A donor in a square quantum well in a strong magnetic field

A unit charge sits at the origin, and the electron is kept to 0 < z < 2 by hard walls, with no image forces. In effective atomic units the nonrelativistic electron has H = ½(p + A)² − 500 − 1/r, with A = 500(−y, x, 0), so B = 1000, and the lowest Landau level is at 0. In the 3D continuum, enclose E, the lowest level with L_z = 0.

Bounds, including those on constants and percentages, are rounded outwards (lower ones down, upper ones up), as are the least and greatest depths. Gaps and percentages come from the printed numbers.

Since 1/r ≤ 1/z, one-dimensional hydrogen gives E ≥ −1/2. Binding is measured from the empty well's lowest level, (1/8)π² ≈ 1.233701.

The Landau level n costs 1000n. Let Vₙ(z) be the attraction's element between levels 0 and n. A unit charge at the origin has V₀ = √500·g, with ζ = √500·|z| and g = √π exp(ζ²) erfc ζ. That peaks at √(500π) ≤ 39.7, where (Vₙ/V₀)² = 1/4, 9/64 and 25/256 for n = 1, 2, 3, and falls as 1/|z| − 0.001/|z|³. On n ≥ 1, a computed matrix norm gives 1/r ≤ 1.61n√B, so the attraction and E use at most 1.61/√1000 + 1.2338/1000 ≤ 0.053 of those levels' cost. Completing the square on them puts E between the lowest levels of the 1D wells V₀ and
  W = V₀ + Y/0.947,  Y = Σ Vₙχₙ over all n ≥ 1.
Freezing z gives χₙ = Vₙ/(1000n), and Schur's test allows the smoothed χₙ = (1000n + ½p_z²)⁻¹Vₙ, taken on the whole line. The table's Y is summed from unrounded Vₙ.
z | axial attraction | V₀ | V₁ | V₂ | frozen Y | smoothed Y
0 | ∞ | 39.6 | 19.8 | 15 | 0.69 | 0.35
0.01 | 100 | 31.3 | 12.2 | 7.8 | 0.20 | 0.16
0.02 | 50.0 | 25.5 | 7.86 | 4.2 | 0.075 | 0.076
0.04 | 25.0 | 18.2 | 3.61 | 1.4 | 0.014 | 0.019
0.08 | 12.5 | 11.1 | 1.06 | 0.23 | 0.0011 | 0.0018
0.2 | 5.00 | 4.88 | 0.109 | 0.0068 | 1.2e-5 | 1.4e-5
0.8 | 1.25 | 1.25 | 0.00194 | 8.9e-6 | 3.7e-9 | 3.8e-9

The nodes of u″ = −q²u, q² = 2(depth + ε), count the levels below ε. Take ε = −0.33 with the frozen W's greatest depth in each step, and ε = 0.04 with V₀'s least. Start from u(0) = 0, and carry q and u′/u unrounded.
z | greatest | q | final u′/u | least | q | final u′/u
0 to 0.08 | 40.4 | 8.95 | 10.3 | 11 | 4.70 | 11.9
0.08 to 0.14 | 11.2 | 4.66 | 5.48 | 6.81 | 3.70 | 6.41
0.14 to 0.2 | 6.84 | 3.61 | 3.51 | 4.86 | 3.13 | 4.19
0.2 to 0.26 | 4.89 | 3.02 | 2.44 | 3.78 | 2.76 | 2.97
0.26 to 0.33 | 3.8 | 2.63 | 1.66 | 3 | 2.47 | 2.10
0.33 to 0.39 | 3.01 | 2.32 | 1.21 | 2.54 | 2.27 | 1.59
0.39 to 0.47 | 2.56 | 2.11 | 0.778 | 2.11 | 2.07 | 1.10
0.47 to 0.55 | 2.13 | 1.90 | 0.459 | 1.81 | 1.92 | 0.736
0.55 to 0.64 | 1.82 | 1.73 | 0.181 | 1.55 | 1.78 | 0.419
0.64 to 0.74 | 1.57 | 1.57 | −0.0677 | 1.34 | 1.66 | 0.135
0.74 to 0.85 | 1.36 | 1.44 | −0.298 | 1.17 | 1.56 | −0.132
0.85 to 0.98 | 1.18 | 1.30 | −0.543 | 1.01 | 1.45 | −0.416
0.98 to 1.1 | 1.03 | 1.18 | −0.762 | 0.908 | 1.38 | −0.679
1.1 to 1.4 | 0.911 | 1.08 | −1.47 | 0.712 | 1.23 | −1.46
1.4 to 2 | 0.715 | 0.877 | −79.2 | 0.499 | 1.04 | 162 (after a node)
With 0 and 1 nodes, −0.33 ≤ E ≤ 0.04.

With fine steps, and χ₁ to χ_N smoothed and used in the trial f(z)(|0⟩ + Σχₙ|n⟩):
N | lower | upper | gap/binding | seconds
0 | −0.10770 | −0.10756 | 0.010% | 0.1
1 | −0.10771 | −0.10756 | 0.011% | 0.1
Relative gaps use the electron's binding energy at the best upper bound, 1.341261. The adiabatic approximation, which keeps V₀ alone, has its level between −0.10769 and −0.10756. So the fine steps account for a gap of at most 0.0097%, and that approximation misses at most 0.011% of the binding. The binding energy is overstated 1.29 times by 1/r ≤ 1/z.

The adiabatic state has ⟨V₀⟩ ≈ 1.50, ⟨z⟩ ≈ 0.86 and √⟨z²⟩ ≈ 0.940 (uncertified), and rms distance from the axis √(2/1000) ≈ 0.0447.

Varying B:
B | lower | upper
1000 | −0.10771 | −0.10756
3000 | −0.11766 | −0.11753
7000 | −0.12134 | −0.12120
15000 | −0.12309 | −0.12295
30000 | −0.12397 | −0.12383